Three electrons on a ring with two barriers

Three electrons (ħ = m = 1) move in the continuum on a ring of circumference 4, with −2 ≤ x ≤ 2, in the potential v(x) = 0.5χ[−1.25, −0.75] + χ[0.5, 1.5], where χ is 1 on its interval and 0 elsewhere. They have the softened Coulomb repulsion w(r) = 0.5/√(r² + 0.0625) along the chord r = (4/π)|sin(πΔx/4)|. E is the lowest doublet without flux. What does a flux Φ of half a quantum do?

Bounds, including those on w and one-electron levels, are rounded outwards (lower ones down, upper ones up). Tabulated gaps come from the printed numbers.

The lowest one-electron levels are:
Φ | orbital | free wavenumber | energy to first order in v | certified at least
0 | 1 | 0 | 0 + 0.313 | 0.260
0 | 2, 3 | ±(1/2)π | 1.234 + 0.313 ± 0.215 | 1.322, 1.775
0 | 4, 5 | ±π | 4.935 + 0.313 ± 0.040 | 5.198, 5.313
½ | 1, 2 | ±(1/4)π | 0.308 + 0.313 ± 0.164 | 0.450, 0.718
½ | 3, 4 | ±(3/4)π | 2.776 + 0.313 ± 0.026 | 3.053, 3.160
Dropping w gives E ≥ 2 × 0.260 + 1.322 = 1.842, and w ≥ w(4/π) ≥ 0.385 for each of three pairs raises that to 2.997.

A preliminary trial state gives E ≤ 3.8. Bazley's inequality w ≥ P[P(w + c)⁻¹P]⁻¹P − c holds for any projection P and shift c > 0. If P keeps the orbital products with energy under the cutoff 3.8 + 3c, all others stay at or above 3.8, and a finite matrix gives the bound. Projected singly, the pairs in the orbitals (1,1,2), even or odd under exchange, would trade means for harmonic means:
pair | number | ⟨w⟩ | 1/⟨1/(w + 1)⟩ − 1
(1,1) even | 1 | 0.771 | 0.676
(1,2) odd | 1.5 | 0.762 − 0.292 ≈ 0.470 | 0.459
(1,2) even | 0.5 | 0.762 + 0.292 ≈ 1.054 | 0.942
First order is about 1.842 + 0.771 + 1.5 × 0.470 + 0.5 × 1.054 ≈ 3.845. The cutoff 6.8 keeps twelve doublets and gives 3.725. The best trial state's main configurations in the first eight orbitals have these uncertified weights.
orbitals | energy | in that matrix's lowest state | in the best trial state
(1,1,2) | 2 × 0.260 + 1.322 = 1.842 | 0.9917 | 0.9859
(2,3,3) | 1.322 + 2 × 1.775 = 4.872 | 0.0047 | 0.0057
(1,2,3) | 0.260 + 1.322 + 1.775 = 3.357 | 0.0034 | 0.0041
(1,2,5) | 0.260 + 1.322 + 5.313 = 6.895 | left out | 0.0020
(1,3,4) | 0.260 + 1.775 + 5.198 = 7.233 | left out | 0.0016
(1,1,4) | 2 × 0.260 + 5.198 = 5.718 | 0.0002 | 0.0002
all others | – | under 0.0005 | 0.0005

Rayleigh–Ritz gives upper bounds, and gaps are relative to w's effect, 1.95.
c | cutoff | states | lower | upper | gap | time
1 | 6.8 | 12 | 3.725 | 3.821 | 4.9% | 90 ms
3 | 12.8 | 40 | 3.783 | 3.797 | 0.72% | 90 ms
7 | 24.8 | 120 | 3.7921 | 3.7945 | 0.12% | 0.12 s
15 | 48.8 | 338 | 3.79363 | 3.79408 | 0.023% | 0.26 s
30 | 93.8 | 922 | 3.793916 | 3.793976 | 0.0031% | 1.3 s
So 3.793916 ≤ E ≤ 3.793976. Even without w, the enclosures of the orbital energies would leave a gap of 2.4×10⁻⁵. The trial state has ⟨Σw⟩ ≈ 1.90 and largest natural occupations 1.983, 0.998, 0.014, 0.002.

The same method encloses the other states.
state | bound without w | main orbitals and weight | lower | upper | minus E
lowest quartet at Φ = 0 | 3.357 | (1,2,3), over 99% | 4.913419 | 4.913459 | [1.119443, 1.119543]
lowest doublet at Φ = ½ | 1.618 | (1,1,2), 98% | 3.573804 | 3.573863 | [−0.220172, −0.220053]
lowest quartet at Φ = ½ | 4.221 | (1,2,3), over 99% | 5.778428 | 5.778474 | [1.984452, 1.984558]
The flux lowers the ground state by between 0.220053 and 0.220172. The ground state is a doublet at both fluxes.

Other repulsions give:
w | ground state at Φ = 0 | at Φ = ½ | shift
0.05/√(r² + 0.0625) | doublet [2.04371, 2.04375] | doublet [1.81948, 1.81952] | [−0.22427, −0.22419]
0.125/√(r² + 0.0625) | doublet [2.34122, 2.34127] | doublet [2.11816, 2.11821] | [−0.22311, −0.22301]
0.25/√(r² + 0.0625) | doublet [2.83172, 2.83181] | doublet [2.61017, 2.61026] | [−0.22164, −0.22146]
0.75/√(r² + 0.0625) | doublet [4.73266, 4.73293] | doublet [4.51209, 4.51235] | [−0.22084, −0.22031]